The critical coupling of a confined well in two dimensions

(a) A particle in two dimensions is kept in r < 1, with ∂ψ/∂n = −4ψ at r = 1. It has H = p² − λv, with ħ = 1 and v = 1/r. Enclose the coupling λ₁ above which it has a negative level.
(b) Enclose the coupling λ₁ above which it has a negative level with angular momentum ℓ = 1. The rest is as in (a).
(c) Enclose the coupling λ₁ above which it has a negative level with angular momentum ℓ = 2. The rest is as in (a).

Bounds are rounded outwards (lower ones down, upper ones up), and β is rounded up. Gaps and percentages come from the rounded numbers as printed.

(a) The lowest state f is radial. Here ∇²f = f″ + f′/r, with weight r. The wall sets f′(1) = −4f(1). Let G invert f ↦ −∇²f; here Grⁿ = ((n + 6)/4 − rⁿ⁺²)/((n + 2)²). Then 1/λ₁ is the top eigenvalue of the positive Birman–Schwinger operator K = Gv. The trace of K is (Gv)(0) = 5/4, so λ₁ ≥ 4/5 = 0.8.

For f > 0 and g = Kf, −∇²g = vf, so Barta's inequality and the Rayleigh quotient of g give inf f/g ≤ λ₁ ≤ ∫vfg/∫vg². Integrals use ∫rⁿ = 1/(n + 2) with the weight.

With f = 1, vf = 1/r and g = (1/4)h, where h = 5 − 4r.
  (5 − 4r)(f/g − 4/5) = 16r/5 ≥ 0
  ∫vfh = 5 − 2 = 3
  ∫vh² = 25 − 20 + 16/3 = 31/3
So λ₁ ≥ 4/5 = 0.8 and λ₁ ≤ 4·3/(31/3) = 36/31 < 1.161291.

With f = 5 − 4r, vf = 5/r − 4 and g = (1/4)h, where h = 19 − 20r + 4r².
  (19 − 20r + 4r²)(f/g − 20/19) = 96r/19 − 80r²/19 = r(96/19 − 80r/19) ≥ 0
  ∫vfh = 95 − 88 + 100/3 − 4 = 109/3
  ∫vh² = 361 − 380 + 184 − 40 + 16/5 = 641/5
So λ₁ ≥ 20/19 > 1.052631 and λ₁ ≤ 4·(109/3)/(641/5) = 2180/1923 < 1.133646.

With f = 19 − 20r + 4r², vf = 19/r − 20 + 4r and g = (1/36)h, where h = 613 − 684r + 180r² − 16r³.
  (613 − 684r + 180r² − 16r³)(f/g − 223/200) = 101/200 + 2133r/50 − 567r²/10 + 446r³/25 = r(1 − r)(1943/50 − 446r/25) + 19r/5 + 101/200 ≥ 0
  ∫vfh = 11647 − 12628 + 19552/3 − 1660 + 208 − 32/3 = 12221/3
  ∫vh² = 375769 − 419292 + 229512 − 66464 + 54288/5 − 960 + 256/7 = 4531071/35
So λ₁ ≥ 223/200 = 1.115 and λ₁ ≤ 36·(12221/3)/(4531071/35) < 1.132806.

By the trace, K's other eigenvalues are at most 5/4 − 1510357/1710940 ≤ 0.37 = β. This f has ∫vf² = 361 − 380 + 184 − 40 + 16/5 = 641/5, and Temple's inequality for K gives λ₁ ≥ (∫vfg − β∫vf²)/(∫vg² − β∫vfg) = (12221/108 − 0.37·(641/5))/(1510357/15120 − 0.37·(12221/108)) > 1.132711.

So 1.132711 ≤ λ₁ ≤ 1.132806, a gap of 0.0084% of λ₁ itself. Numerically (uncertified) λ₁ ≈ 1.1327755. On the same scale the lower bounds 0.800000, 0.800000, 1.052631, 1.115000 and 1.132711 miss it by 29%, 29%, 7.1%, 1.6% and 0.0057%, and the upper bounds 1.161291, 1.133646 and 1.132806 by 2.5%, 0.077% and 0.0027%.

(b) Writing ψ = re^(iθ)f(r) makes f a radial function in 4 dimensions, with ∇²f = f″ + 3f′/r and weight r³. The wall sets f′(1) = −5f(1). Let G invert f ↦ −∇²f; here Grⁿ = ((n + 7)/5 − rⁿ⁺²)/((n + 2)(n + 4)). The trace of K is (Gv)(0) = 2/5, so λ₁ ≥ 5/2 = 2.5.

Integrals use ∫rⁿ = 1/(n + 4) with the weight.

With f = 1, vf = 1/r and g = (1/15)h, where h = 6 − 5r.
  (6 − 5r)(f/g − 5/2) = 25r/2 ≥ 0
  ∫vfh = 2 − 5/4 = 3/4
  ∫vh² = 12 − 15 + 5 = 2
So λ₁ ≥ 5/2 = 2.5 and λ₁ ≤ 15·(3/4)/2 = 45/8 = 5.625.

With f = 6 − 5r, vf = 6/r − 5 and g = (1/40)h, where h = 61 − 80r + 25r².
  (61 − 80r + 25r²)(f/g − 31/8) = 29/8 + 110r − 775r²/8 = r(110 − 775r/8) + 29/8 ≥ 0
  ∫vfh = 122 − 785/4 + 110 − 125/6 = 179/12
  ∫vh² = 3721/3 − 2440 + 1890 − 2000/3 + 625/7 = 2372/21
So λ₁ ≥ 31/8 = 3.875 and λ₁ ≤ 40·(179/12)/(2372/21) = 6265/1186 < 5.2825.

With f = 61 − 80r + 25r², vf = 61/r − 80 + 25r and g = (1/15)h, where h = 196 − 305r + 150r² − 25r³.
  (196 − 305r + 150r² − 25r³)(f/g − 14/3) = 1/3 + 670r/3 − 325r² + 350r³/3 = r(1 − r)(625/3 − 350r/3) + 15r + 1/3 ≥ 0
  ∫vfh = 11956/3 − 34285/4 + 7690 − 3525 + 5750/7 − 625/8 = 54161/168
  ∫vh² = 38416/3 − 29890 + 30365 − 50650/3 + 37750/7 − 1875/2 + 625/9 = 116147/126
So λ₁ ≥ 14/3 > 4.6666 and λ₁ ≤ 15·(54161/168)/(116147/126) < 5.2461.

So 4.6666 ≤ λ₁ ≤ 5.2461, a gap of 11% of λ₁ itself. Numerically (uncertified) λ₁ ≈ 5.24083. On the same scale the lower bounds 2.5000, 2.5000, 3.8750 and 4.6666 miss it by 52%, 52%, 26% and 11%, and the upper bounds 5.6250, 5.2825 and 5.2461 by 7.3%, 0.80% and 0.10%.

(c) Writing ψ = r²e^(2iθ)f(r) makes f a radial function in 6 dimensions, with ∇²f = f″ + 5f′/r and weight r⁵. The wall sets f′(1) = −6f(1). Let G invert f ↦ −∇²f; here Grⁿ = ((n + 8)/6 − rⁿ⁺²)/((n + 2)(n + 6)). The trace of K is (Gv)(0) = 7/30, so λ₁ ≥ 30/7 > 4.285.

Integrals use ∫rⁿ = 1/(n + 6) with the weight.

With f = 1, vf = 1/r and g = (1/30)h, where h = 7 − 6r.
  (7 − 6r)(f/g − 30/7) = 180r/7 ≥ 0
  ∫vfh = 7/5 − 1 = 2/5
  ∫vh² = 49/5 − 14 + 36/7 = 33/35
So λ₁ ≥ 30/7 > 4.285 and λ₁ ≤ 30·(2/5)/(33/35) = 140/11 < 12.728.

With f = 7 − 6r, vf = 7/r − 6 and g = (1/30)h, where h = 29 − 42r + 15r².
  (29 − 42r + 15r²)(f/g − 36/5) = 6/5 + 612r/5 − 108r² = r(612/5 − 108r) + 6/5 ≥ 0
  ∫vfh = 203/5 − 78 + 51 − 45/4 = 47/20
  ∫vh² = 841/5 − 406 + 2634/7 − 315/2 + 25 = 419/70
So λ₁ ≥ 36/5 = 7.2 and λ₁ ≤ 30·(47/20)/(419/70) = 4935/419 < 11.779.

With f = 29 − 42r + 15r², vf = 29/r − 42 + 15r and g = (1/70)h, where h = 222 − 406r + 245r² − 50r³.
  (222 − 406r + 245r² − 50r³)(f/g − 9) = 32 + 714r − 1155r² + 450r³ = r(1 − r)(705 − 450r) + 9r + 32 ≥ 0
  ∫vfh = 6438/5 − 10549/3 + 27487/7 − 8915/4 + 1925/3 − 75 = 15077/420
  ∫vh² = 49284/5 − 30044 + 39088 − 55285/2 + 100625/9 − 2450 + 2500/11 = 213967/990
So λ₁ ≥ 9 and λ₁ ≤ 70·(15077/420)/(213967/990) < 11.627.

So 9.000 ≤ λ₁ ≤ 11.627, a gap of 23% of λ₁ itself. Numerically (uncertified) λ₁ ≈ 11.5903. On the same scale the lower bounds 4.285, 4.285, 7.200 and 9.000 miss it by 63%, 63%, 38% and 22%, and the upper bounds 12.728, 11.779 and 11.627 by 9.8%, 1.6% and 0.32%.